Rotating before bounding: an Ising model with Dzyaloshinskii–Moriya terms on an open chain of four sites

Each site has a spin ½ with Pauli matrices X, Y, Z, and a string is a product of these. Enclose the lowest eigenvalue E₀ of
  (a) H = −Z₁Z₂ − 2Z₂Z₃ − Z₃Z₄ + 2X₁Z₂ − 2Z₁X₂ + 2X₂Z₃ − 2Z₂X₃ + 2X₃Z₄ − 2Z₃X₄
  (b) H = −3Z₁Z₂ − 3Z₂Z₃ − 3Z₃Z₄ + X₁Z₂ − Z₁X₂ + X₂Z₃ − Z₂X₃ + X₃Z₄ − Z₃X₄

Bounds, including intermediate ones, are rounded outwards (lower ones down, upper ones up). Percentages come from the rounded numbers as printed.

(a) A sum Σ aP of mutually anticommuting strings squares to Σ a², so it is at least −√(Σ a²). Splitting the terms into such groups,
  2X₁Z₂ − Z₁Z₂ ≥ −√(4 + 1) = −√5
  −2Z₂X₃ − 2Z₃X₄ − Z₃Z₄ ≥ −√(4 + 4 + 1) = −3
  2X₂Z₃ − 2Z₂Z₃ + 2X₃Z₄ ≥ −√(4 + 4 + 4) = −2√3
  −2Z₁X₂ ≥ −2
and E₀ ≥ −5 − 2√3 − √5 ≥ −10.7002.

A unitary U = exp(iθG/2) keeps the spectrum but changes this bound, so G and θ can be chosen to improve it. A string P that anticommutes with G becomes U†PU = cP + i·sPG, where c = cos θ and s = sin θ. G = Z₁Y₂Z₃ with c = 0.6, s = 0.8 sends
  −Z₁Z₂ → −0.6Z₁Z₂ − 0.8X₂Z₃, −2Z₂Z₃ → −1.2Z₂Z₃ − 1.6Z₁X₂, −2Z₁X₂ → −1.2Z₁X₂ + 1.6Z₂Z₃, 2X₂Z₃ → 1.2X₂Z₃ − 1.6Z₁Z₂, 2X₃Z₄ → 1.2X₃Z₄ + 1.6Z₁Y₂Y₃Z₄
and gives H′ = −2.2Z₁Z₂ + 0.4X₂Z₃ + 0.4Z₂Z₃ − 2.8Z₁X₂ − Z₃Z₄ + 2X₁Z₂ − 2Z₂X₃ + 1.2X₃Z₄ + 1.6Z₁Y₂Y₃Z₄ − 2Z₃X₄.
G = Z₁Y₂X₃ with c = 0.6, s = −0.8 sends
  −2.2Z₁Z₂ → −1.32Z₁Z₂ + 1.76X₂X₃, −2.8Z₁X₂ → −1.68Z₁X₂ − 2.24Z₂X₃, −Z₃Z₄ → −0.6Z₃Z₄ − 0.8Z₁Y₂Y₃Z₄, −2Z₂X₃ → −1.2Z₂X₃ + 1.6Z₁X₂, 1.6Z₁Y₂Y₃Z₄ → 0.96Z₁Y₂Y₃Z₄ − 1.28Z₃Z₄, −2Z₃X₄ → −1.2Z₃X₄ − 1.6Z₁Y₂Y₃X₄
and gives H″ = −1.32Z₁Z₂ + 1.76X₂X₃ + 0.4X₂Z₃ + 0.4Z₂Z₃ − 0.08Z₁X₂ − 3.44Z₂X₃ − 1.88Z₃Z₄ + 0.16Z₁Y₂Y₃Z₄ + 2X₁Z₂ + 1.2X₃Z₄ − 1.2Z₃X₄ − 1.6Z₁Y₂Y₃X₄.

Grouping again,
  −0.08Z₁X₂ − 1.6Z₁Y₂Y₃X₄ + 0.16Z₁Y₂Y₃Z₄ ≥ −1.61
  2X₁Z₂ − 1.32Z₁Z₂ + 0.4X₂Z₃ ≥ −2.43
  1.76X₂X₃ − 3.44Z₂X₃ − 1.2Z₃X₄ − 1.88Z₃Z₄ ≥ −4.462
  0.4Z₂Z₃ + 1.2X₃Z₄ ≥ −1.265
so E₀ ≥ −9.767.

For an upper bound, use the original H and start from the state with Z₁X₂ = Z₃X₄ = 1, X₁Z₂ = X₃Z₄ = −1. Apply U in turn for
  G = Z₂Y₃Z₄, c₁ = 15/17, s₁ = −8/17
  G = X₁Y₂Z₃, c₂ = 12/13, s₂ = −5/13
  G = Z₂Y₃X₄, c₃ = 12/13, s₃ = −5/13
Only products of the fixed strings have nonzero means in the starting state, so ⟨Z₁Z₂⟩ = ⟨Z₃Z₄⟩ = 0, ⟨Z₂Z₃⟩ = −s₁c₂c₃ = 1152/2873, ⟨X₁Z₂⟩ = −c₂ = −12/13, ⟨Z₁X₂⟩ = c₁c₃ = 180/221, ⟨X₂Z₃⟩ = s₂ = −5/13, ⟨Z₂X₃⟩ = −s₃ = 5/13, ⟨X₃Z₄⟩ = −c₁c₂ = −180/221, ⟨Z₃X₄⟩ = c₃ = 12/13. This gives ⟨H⟩ = −2·(1152/2873) + 2·(−12/13) − 2·(180/221) + 2·(−5/13) − 2·(5/13) + 2·(−180/221) − 2·(12/13) ≤ −9.2906.

Hence −9.767 ≤ E₀ ≤ −9.2906, a gap of 5.1% of the trial energy's depth below the spectrum's mean (at 0). Numerically (uncertified) E₀ ≈ −9.4428, so the lower bound has 68% of the slack.

(b) Grouping the terms,
  X₁Z₂ − 3Z₁Z₂ ≥ −√(1 + 9) = −√10
  −Z₂X₃ − Z₃X₄ − 3Z₃Z₄ ≥ −√(1 + 1 + 9) = −√11
  X₂Z₃ − 3Z₂Z₃ + X₃Z₄ ≥ −√(1 + 9 + 1) = −√11
  −Z₁X₂ ≥ −1
and E₀ ≥ −1 − √10 − 2√11 ≥ −10.7956.

G = Z₁Y₂Z₃ with c = 0.96, s = −0.28 sends
  −3Z₁Z₂ → −2.88Z₁Z₂ + 0.84X₂Z₃, −3Z₂Z₃ → −2.88Z₂Z₃ + 0.84Z₁X₂, −Z₁X₂ → −0.96Z₁X₂ − 0.28Z₂Z₃, X₂Z₃ → 0.96X₂Z₃ + 0.28Z₁Z₂, X₃Z₄ → 0.96X₃Z₄ − 0.28Z₁Y₂Y₃Z₄
and gives H′ = −2.6Z₁Z₂ + 1.8X₂Z₃ − 3.16Z₂Z₃ − 0.12Z₁X₂ − 3Z₃Z₄ + X₁Z₂ − Z₂X₃ + 0.96X₃Z₄ − 0.28Z₁Y₂Y₃Z₄ − Z₃X₄.
G = Y₃ with c = 0.6, s = 0.8 sends
  1.8X₂Z₃ → 1.08X₂Z₃ + 1.44X₂X₃, −3.16Z₂Z₃ → −1.896Z₂Z₃ − 2.528Z₂X₃, −3Z₃Z₄ → −1.8Z₃Z₄ − 2.4X₃Z₄, −Z₂X₃ → −0.6Z₂X₃ + 0.8Z₂Z₃, 0.96X₃Z₄ → 0.576X₃Z₄ − 0.768Z₃Z₄, −Z₃X₄ → −0.6Z₃X₄ − 0.8X₃X₄
and gives H″ = −2.6Z₁Z₂ + 1.08X₂Z₃ + 1.44X₂X₃ − 1.096Z₂Z₃ − 3.128Z₂X₃ − 0.12Z₁X₂ − 2.568Z₃Z₄ − 1.824X₃Z₄ + X₁Z₂ − 0.28Z₁Y₂Y₃Z₄ − 0.6Z₃X₄ − 0.8X₃X₄.

Grouping again,
  −0.12Z₁X₂ − 0.28Z₁Y₂Y₃Z₄ ≥ −0.305
  X₁Z₂ − 2.6Z₁Z₂ + 1.08X₂Z₃ ≥ −2.988
  1.44X₂X₃ − 3.128Z₂X₃ − 0.6Z₃X₄ − 2.568Z₃Z₄ ≥ −4.338
  −1.096Z₂Z₃ − 0.8X₃X₄ − 1.824X₃Z₄ ≥ −2.274
so E₀ ≥ −9.905.

For an upper bound, use the original H and take these blocks side by side (unnormalized, with Z = 1 on ↑):
  |↑↓⟩ + 6|↓↓⟩ on sites 1 and 2, with ⟨X₂⟩ = ⟨Z₁X₂⟩ = 0, ⟨Z₂⟩ = −1, ⟨X₁Z₂⟩ = −12/37, ⟨Z₁Z₂⟩ = 35/37
  |↓↑⟩ − 6|↓↓⟩ on sites 3 and 4, with ⟨X₃⟩ = ⟨X₃Z₄⟩ = 0, ⟨Z₃⟩ = −1, ⟨Z₃X₄⟩ = 12/37, ⟨Z₃Z₄⟩ = 35/37
A term's mean is the product of its parts' means in the blocks. This gives ⟨H⟩ = −3·(35/37) − 3·(−1)·(−1) − 3·(35/37) − 12/37 − 12/37 = −345/37 ≤ −9.3243.

Hence −9.905 ≤ E₀ ≤ −9.3243, a gap of 6.2% of the trial energy's depth below the spectrum's mean (at 0). Numerically E₀ ≈ −9.4067, so the lower bound has 86% of the slack.